Delsarte–Yudin bounds for 23 particles on the sphere S⁴ with the attractive–repulsive power law r⁶ − 10r²

N = 23 classical particles lie on the unit sphere in ℝ⁵, and r is the chord between two. The energy E sums r⁶ − 10r² over all 253 pairs, and E₀ is its minimum. Particles may coincide.

Bounds are rounded outwards (lower ones down, upper ones up). Gaps and the slack on the trial come from the printed bounds.

Write r⁶ − 10r² as f(t), with t = x·y = 1 − r²/2. The zonal polynomials of S⁴ are P₁ = t, P₂ = (5t² − 1)/4, P₃ = (7t³ − 3t)/4, P₄ = (21t⁴ − 14t² + 1)/8, P₅ = (33t⁵ − 30t³ + 5t)/8, … By the addition theorem, each structure factor S_k = 1 + (2/23) Σ_pairs P_k(t) is a sum of squares. For h = Σ c_k P_k,
E = 264.5 c₀ − 11.5 h(1) + Σ_pairs (f − h) + 11.5 Σ_(k≥1) c_k S_k,
so E₀ ≥ 264.5 c₀ − 11.5 h(1) if h ≤ f and c₁, c₂, … ≥ 0. Numerically f = −7.20 − 7.43 P₁ + 19.2 P₂ − 4.57 P₃. The negative P₁ term rules out h = f.

Linear programs find h, and interval arithmetic proves h ≤ f. The dual optimum (uncertified) gives a particle w partners at each contact point t, and its first negative S_k shows the least degree worth trying next.
degree | t (w) with w ≥ 0.01 | f(t) | lower bound | next S_k ≤ −0.002 (k ≤ 20) | seconds
1 | 0.087 (22) | −12.172 | −3080 | S₂ = −4.3 | 0.03
2 | 0.225 (19.4), 1 (2.6) | −11.776, 0 | −2624.8 | – | 0.03

The best of 300 descents puts the particles on 5 sites, to within r = 0.02: 3 sites holding 5 and 2 sites holding 4. Pairs of sites lie at t = 0.087 (×10). Its S_k start 6.3, 0.24, 3.5, 6.7, 5.6, 3.5. Its verified energy gives −2624.8 ≤ E₀ ≤ −2568.2. Random positions average −1821.6, so the correlation energy (the amount that the upper bound saves) is 746.6. Relative to the correlation energy, the gap is 69% at degree 1 and 7.6% at 2.

A short certificate is exactly
h = −9.924 + 9.92 P₂,
with h ≤ f proved on 11 subintervals. It has h(1) = −0.004 against f(1) = 0, so E₀ ≥ −2624.9. Its slack on the trial is 56.7. From unrounded values, S₂ supplies 48.2% of that. The table shares out the rest, assigning the trial's pairs to the nearest local minimum of f − h.
t | P₂ | f | h | pairs | share of slack
0.225 | −0.187 | −11.776 | −11.776 | 211 | 51.5%
1 | 1 | 0 | −0.004 | 42 | 0.3%

The same h gives E₀ ≥ −4.962N² + 0.002N for every N.
N | lower | trial's sites × occupancy | upper
21 | −2188.2 | 1×5 + 4×4 | −2142.2
22 | −2401.6 | 2×5 + 3×4 | −2349.1
23 | −2624.9 | 3×5 + 2×4 | −2568.2
24 | −2858.1 | 4×5 + 1×4 | −2799.4
25 | −3101.2 | 5×5 | −3042.9

Must particles come close? If all pairs have r ≥ r₀, h ≤ f is only needed there, and degree 20 gives E ≥ −2613.5 for r₀ = 0.4, E ≥ −2596.9 for r₀ = 0.5 and E ≥ −2582.2 for r₀ = 0.6. The upper bound isn't exceeded, so this decides nothing.